Delsarte–Yudin bounds for 88 pure states on ℂP³ with the Riesz repulsion 1/√r

N = 88 pure states of a system with 4 levels act as classical particles. Unit vectors x and y have the distance r = √(1 − |⟨x,y⟩|²). The energy E sums 1/√r over all 3828 pairs, and E₀ is its minimum.

Bounds are rounded outwards (lower ones down, upper ones up). Gaps come from the printed bounds, and shares of the gap are rounded so that they add up.

With t = |⟨x,y⟩|², a pair has f(t) = 1/(1 − t)^(1/4). The zonal polynomials of ℂP³ are P₁ = (4t − 1)/3, P₂ = (15t² − 10t + 1)/6, P₃ = (56t³ − 63t² + 18t − 1)/10, P₄ = (210t⁴ − 336t³ + 168t² − 28t + 1)/15, … By the addition theorem, each structure factor S_k = 1 + (1/44) Σ_pairs P_k(t) is a sum of squares. For h = Σ c_k P_k,
E = 3872 c₀ − 44 h(1) + Σ_pairs (f − h) + 44 Σ_(k≥1) c_k S_k,
so E₀ ≥ 3872 c₀ − 44 h(1) if h ≤ f and c₁, c₂, … ≥ 0.

Where should h touch f? The uniform moments are ⟨t^j⟩ = 1/4, 1/10, 1/20, 1/35, … If S₁ to S_m vanished, a particle's 87 partners would have Σ t^j = 88⟨t^j⟩ − 1 = 21, 39/5, 17/5, 53/35, … up to j = m. Rule m, the Gauss or Radau quadrature for these sums, puts w partners at each root t of a polynomial. As f's derivatives are nonnegative, its Hermite interpolant there is an h ≤ f. Each has c_k ≥ 0, and proves E₀ ≥ 44 Σ w f. The last column is the rule's own 1 + Σ w P_(m+1)(t), which no real configuration can make negative. All entries are calculated from the unrounded t and w.
m | polynomial | t (w) | f(t) | lower bound | S_(m+1)
1 | 29t − 7 | 7/29 (87) | 1.072 | 4101.7 | −6.8
2 | t(35t − 13) | 0 (30.46), 13/35 (56.54) | 1.000, 1.123 | 4134.18 | −2.8
3 | 45t² − 25t + 2 | 0.097 (52.25), 0.459 (34.75) | 1.026, 1.166 | 4140.848 | 0.39
At m = 4 the rule needs w = −26 at t = 0. Rule 3 has S₅ = 2.9, S₆ = −0.028, S₇ = 0.76, S₈ = 1.5, S₉ = 0.87.

For an explicit h of degree 3, round the nodes to 0.1, 0.1, 0.45, 0.45 (doubled where h is tangent). Calculated unrounded and shown to 6 decimals, f's divided differences are
order 0: 1.02669, 1.02669, 1.161206, 1.161206
order 1: 0.285192, 0.384332, 0.527821
order 2: 0.283257, 0.40997
order 3: 0.362037
h = 1.02669 + 0.285192(t − 0.1) + 0.283257(t − 0.1)² + 0.362037(t − 0.1)²(t − 0.45)
= 0.999374 + 0.264744t + 0.047933t² + 0.362037t³
= 1.088455 + 0.338893 P₁ + 0.18209 P₂ + 0.064649 P₃.
Here f − h = (t − 0.1)²(t − 0.45)² f⁽⁴⁾(ξ)/24 ≥ 0, h(1) = 1.67409 and E₀ ≥ 4140.83.

Rule 3 violates S₆ ≥ 0. Linear programs go further, with h ≤ f proved in interval arithmetic.
degree | k > 3 held at S_k ≈ 0 | nearest shells t (w) with w ≥ 0.01, uncertified | lower bound | next S_k ≤ −0.002 (k ≤ 16) | seconds
6 | 6 | 0 (0.29), 0.098 (52.04), 0.459 (34.67) | 4140.856 | – | 0.03

The best of 360 numerical descents has, numerically, 88 inequivalent sites, with t from 2×10⁻⁵ to 0.581. Its verified energy gives 4140.856 ≤ E₀ ≤ 4141.544. Random positions average 4176.00, so the correlation energy (the amount that the upper bound saves) is 34.46. Relative to the correlation energy, the gap is 116% at degree 1, 21% at 2, 2.0% at 3 and 2.0% at 6.

Of the remaining gap of 0.688, Σ (f − h) supplies 67.3% (all shares are uncertified, and from unrounded values). Here the trial's pairs are assigned to the relaxed optimum's nearest shell in t:
r | partners, relaxed | partners, trial | share of gap
0.736 | 34.7 | 33.66 | 49.6%
0.950 | 52.0 | 45.05 | 16.2%
1.000 | 0.29 | 8.3 | 1.5%
The S_k supply 32.7%. Forbidding P_k at degree 6 adds the last column to the relative gap. A 0 means zero within the solvers' tolerance.
k | c_k | relaxed S_k | trial S_k | share of gap | loss
1 | 0.338 | 0 | 1.8×10⁻⁵ | 0.1% | 723%
2 | 0.181 | 0 | 0.00095 | 1.1% | 101%
3 | 0.0618 | 0 | 0.013 | 5.3% | 17%
4 | 0 | 0.40 | 0.85 | 0% | 0
5 | 0 | 2.8 | 2.0 | 0% | 0
6 | 0.00655 | 0 | 0.62 | 26.2% | 0.023%

No slack term can exceed the gap, so a ground state has every r ≥ 0.18 (by interval bounds on the last f − h; the trial's least is 0.647) and S₁ ≤ 0.688/(44c₁) ≤ 0.047.